Ising model on the tetragonal lattice of chains, with J₁, J₂, J₃′, J₄ and h

The infinite tetragonal lattice of chains consists of the integer points (x, y, z), with metric R² = 3x² + 3y² + z². Each site has a spin σ = ±1, and H = Σ J σᵢσⱼ − Σ h σᵢ, counting each pair once, with couplings labelled by symmetry class.

class | R² | example | pairs per site
1 | 1 | (0,0,0) to (0,0,1) | 1
2 | 3 | (0,0,0) to (1,0,0) | 2
3′ | 4 | (0,0,0) to (0,0,2), Δz = ±2 | 1
4 | 6 | (0,0,0) to (1,1,0) | 2

Bound the ground-state energy per site, E₀, for (J₁, J₂, J₃′, J₄, h) = (3, 1, 1, −1, 10), (−12, 5, 7, 5, 33), (−3, 1, −1, 1, 6), (12, 5, −13, 3, 46), (10, 3, 2, 1, 21) and (5, −1, 2, −1, 8).

With spatial averages M = ⟨σ⟩ and C = ⟨σᵢσⱼ⟩, the energy per site is E = J₁C₁ + 2J₂C₂ + J₃′C₃′ + 2J₄C₄ − hM. An inequality that holds in every state of a small cluster can be averaged over all the cluster's symmetry images. That makes it a linear constraint on these moments in any configuration, periodic or not. Below, a, b, c, … are the values on a cluster's sites, in order, and brackets give the classes of their pairs. Each step adds a constraint that the last optimum violates, and minimizes E again. The steps were picked from a wider search, with the final certificate known.

For (3, 1, 1, −1, 10), E = −10M + 3C₁ + 2C₂ + C₃′ − 2C₄. Term by term, E ≥ −18 at the moments (M, C₁, C₂, C₃′, C₄) = (1, −1, −1, −1, 1).
On the pair a (0,0,0), b (0,0,1) [in class 1], L₁ = ⟨(1−a)(1−b)⟩ = 1 − 2M + C₁ ≥ 0. It was −2 at the last optimum; now linear programming gives E ≥ −12 at (1, 1, −1, −1, 1).
On (0,0,0), (1,0,0) [in class 2], L₂ = ⟨(1−a)(1−b)⟩ = 1 − 2M + C₂ ≥ 0. It was −2; now E ≥ −8 at (1, 1, 1, −1, 1).
On (0,0,0), (0,0,2) [in class 3′], L₃ = ⟨(1−a)(1−b)⟩ = 1 − 2M + C₃′ ≥ 0. It was −2, but (0, −1, −1, −1, 1) still reaches −8.
On the straight row a (0,0,0), b (0,0,1), c (0,0,2) [ab, bc in class 1; ac in 3′], ⟨(a+b+c)²⟩ = 3 + 4C₁ + 2C₃′ ≥ 1, as the sum is odd, so L₄ = 1 + 2C₁ + C₃′ ≥ 0. It was −2; now E ≥ −22/3 at (1/3, −1/3, −1/3, −1/3, 1).
The certificate is E + 22/3 = (7/3)L₁ + 2L₂ + (2/3)L₃ + (1/3)L₄ + 2(1 − C₄), in which no term is negative. From above, a search of periodic cells suggests σ = −1 only where 3x + 3y + 2z ≡ 0, 1 mod 6 (6-site cell). Per cell 4 of 6, 8 of 12, 4 of 6 and 0 of 12 pairs are antiparallel, which matches the optimum, so E₀ = −22/3.
Relative to the ordering energy (a uniformly random configuration’s energy minus this one’s), 22/3, the gap went 145%, 64%, 9.1%, 9.1%, 0, and dropping one constraint reopens it to 64% (L₁), 36% (L₂), 9.1% (L₃) or 9.1% (L₄). For general couplings the multipliers are (J₁ − 4J₂ − 2J₃′ + h)/3 on L₁, 2J₂ on L₂, (4J₃′ + h − 2J₁ − 4J₂)/6 on L₃, (2J₁ + 4J₂ + 2J₃′ − h)/6 on L₄ and −2J₄ on (1 − C₄). Varying h alone, the proof holds for 6 ≤ h ≤ 12. Below 6 the structure is beaten by σ = −1 only where x + y + z ≡ 0 mod 2 (2-site cell), with moments (0, −1, −1, 1, 1). Above 12 it is beaten by σ = +1 everywhere, with moments (1, 1, 1, 1, 1).

For (−12, 5, 7, 5, 33), E = −33M − 12C₁ + 10C₂ + 7C₃′ + 10C₄. With L₁ to L₄, E ≥ −39 at (0, 1, −1, −1, −1).
On the sites of L₄, (a−b+c)² ≥ 1 gives L₅ = 1 − 2C₁ + C₃′ ≥ 0. It was −2; now E ≥ −38 at (1, 1, 1, 1, −1).
On (0,0,0), (1,1,0) [in class 4], L₆ = ⟨(1−a)(1−b)⟩ = 1 − 2M + C₄ ≥ 0. It was −2; now E ≥ −27 at (0, 0, −1, −1, −1).
On (0,0,0), (1,0,0), (0,1,0) [ab, ac in 2; bc in 4], (a+b+c)² ≥ 1 gives L₇ = 1 + 2C₂ + C₄ ≥ 0. It was −2; now E ≥ −24 at (1/3, 1/3, −1/3, −1/3, −1/3).
On the square a (0,0,0), b (1,0,0), c (0,1,0), d (1,1,0) [ab, ac, bd, cd in 2; ad, bc in 4], ⟨(a+b+c+d−1)²⟩ = 5 − 8M + 8C₂ + 4C₄ ≥ 1, so L₈ = 1 − 2M + 2C₂ + C₄ ≥ 0. It was −2/3; now E ≥ −45/2 at (1/2, 1/2, 0, 0, 0).
The certificate is E + 45/2 = (11/2)L₂ + L₃ + 6L₅ + (31/4)L₆ + (9/4)L₈. Take σ = −1 only at (0,0,0), (0,0,3), with periods (1,1,2), (1,−1,2), (−1,1,2) (8-site cell). Per cell 2 of 8, 8 of 16, 4 of 8 and 8 of 16 pairs are antiparallel, which matches the optimum, so E₀ = −45/2.
Relative to the ordering energy, 45/2, the gap went 73%, 69%, 20%, 6.7%, 0, and dropping one constraint reopens it to 24% (L₂), 4.4% (L₃), 29% (L₅), 69% (L₆) or 6.7% (L₈). As C₂ = −(1/2)L₆ + (1/2)L₈, any configuration within ε of E₀ has −(2/31)ε ≤ C₂ ≤ (2/9)ε.

For (−3, 1, −1, 1, 6), E = −6M − 3C₁ + 2C₂ − C₃′ + 2C₄. With L₁ to L₈, E ≥ −7 at (1/2, 1, 0, 1, 0).
The certificate is E + 7 = L₂ + (3/2)L₆ + (1/2)L₈ + 3(1 − C₁) + (1 − C₃′). Take σ = −1 only at (0,0,0), with periods (0,0,1), (2,0,0), (0,2,0) (4-site cell). Per cell 0 of 4, 4 of 8, 0 of 4 and 4 of 8 pairs are antiparallel, which matches the optimum, so E₀ = −7.
Relative to the ordering energy, 7, dropping one constraint reopens the gap to 14% (L₂), 43% (L₆) or 4.8% (L₈). For general couplings the multipliers are (h − 4J₄)/2 on L₂, (4J₄ + h − 4J₂)/4 on L₆, (4J₂ + 4J₄ − h)/4 on L₈, −J₁ on (1 − C₁) and −J₃′ on (1 − C₃′). Varying J₄ alone, the proof holds for 1/2 ≤ J₄ ≤ 3/2. Below 1/2 the structure is beaten by σ = +1 everywhere, with moments (1, 1, 1, 1, 1). Above 3/2 it is beaten by σ = −1 only where y ≡ 0 mod 2 (2-site cell), with moments (0, 1, 0, 1, −1).

For (12, 5, −13, 3, 46), E = −46M + 12C₁ + 10C₂ − 13C₃′ + 6C₄. With L₁ to L₈, E ≥ −36 at (1/2, 0, 0, 1, 0).
The certificate is E + 36 = 12L₁ + 5L₂ + (7/2)L₆ + (5/2)L₈ + 13(1 − C₃′). Take σ = −1 only at (0,0,0), with periods (0,0,2), (1,1,1), (1,−1,1) (4-site cell). Per cell 2 of 4, 4 of 8, 0 of 4 and 4 of 8 pairs are antiparallel, which matches the optimum, so E₀ = −36.
Relative to the ordering energy, 36, dropping one constraint reopens the gap to 53% (L₁), 14% (L₂), 19% (L₆) or 4.6% (L₈). The simpler choice of σ = +1 everywhere has moments (1, 1, 1, 1, 1), so the certificate's nonzero term is L₈ = 2, and it lies (5/2)·2 = 5 above the lower bound.

For (10, 3, 2, 1, 21), E = −21M + 10C₁ + 6C₂ + 2C₃′ + 2C₄. With L₁ to L₈, E ≥ −37/3 at (1/3, −1/3, −1/3, −1/3, 1/3).
The certificate is E + 37/3 = (19/3)L₁ + 2L₂ + (1/6)L₃ + (11/6)L₄ + 2L₈. Take σ = −1 only where x + y − z ≡ 0 mod 3 (3-site cell). Per cell 2 of 3, 4 of 6, 2 of 3 and 2 of 6 pairs are antiparallel, which matches the optimum, so E₀ = −37/3.
Relative to the ordering energy, 37/3, dropping one constraint reopens the gap to 70% (L₁), 5.4% (L₂), 1.4% (L₃), 30% (L₄) or 11% (L₈). As C₄ = 1/3 + (2/3)L₁ − 2L₂ + (1/3)L₃ − (1/3)L₄ + L₈, any configuration within ε of E₀ has 1/3 − ε ≤ C₄ ≤ 1/3 + 2ε.

For (5, −1, 2, −1, 8), E = −8M + 5C₁ − 2C₂ + 2C₃′ − 2C₄. With L₁ to L₈, E ≥ −9 at (1/3, −1/3, 1, −1/3, 1).
The certificate is E + 9 = 3L₁ + L₃ + L₄ + 2(1 − C₂) + 2(1 − C₄). Take σ = −1 only where z ≡ 0 mod 3 (3-site cell). Per cell 2 of 3, 0 of 6, 2 of 3 and 0 of 6 pairs are antiparallel, which matches the optimum, so E₀ = −9.
Relative to the ordering energy, 9, dropping one constraint reopens the gap to 67% (L₁), 11% (L₃) or 22% (L₄). For general couplings the multipliers are (J₁ − 2J₃′ + h)/3 on L₁, (4J₃′ + h − 2J₁)/6 on L₃, (2J₁ + 2J₃′ − h)/6 on L₄, −2J₂ on (1 − C₂) and −2J₄ on (1 − C₄). Varying h alone, the proof holds for 2 ≤ h ≤ 14. Below 2 the structure is beaten by σ = −1 only where z ≡ 0 mod 2 (2-site cell), with moments (0, −1, 1, 1, 1). Above 14 it is beaten by σ = +1 everywhere, with moments (1, 1, 1, 1, 1).

The searches whose results were kept took 0.7 s.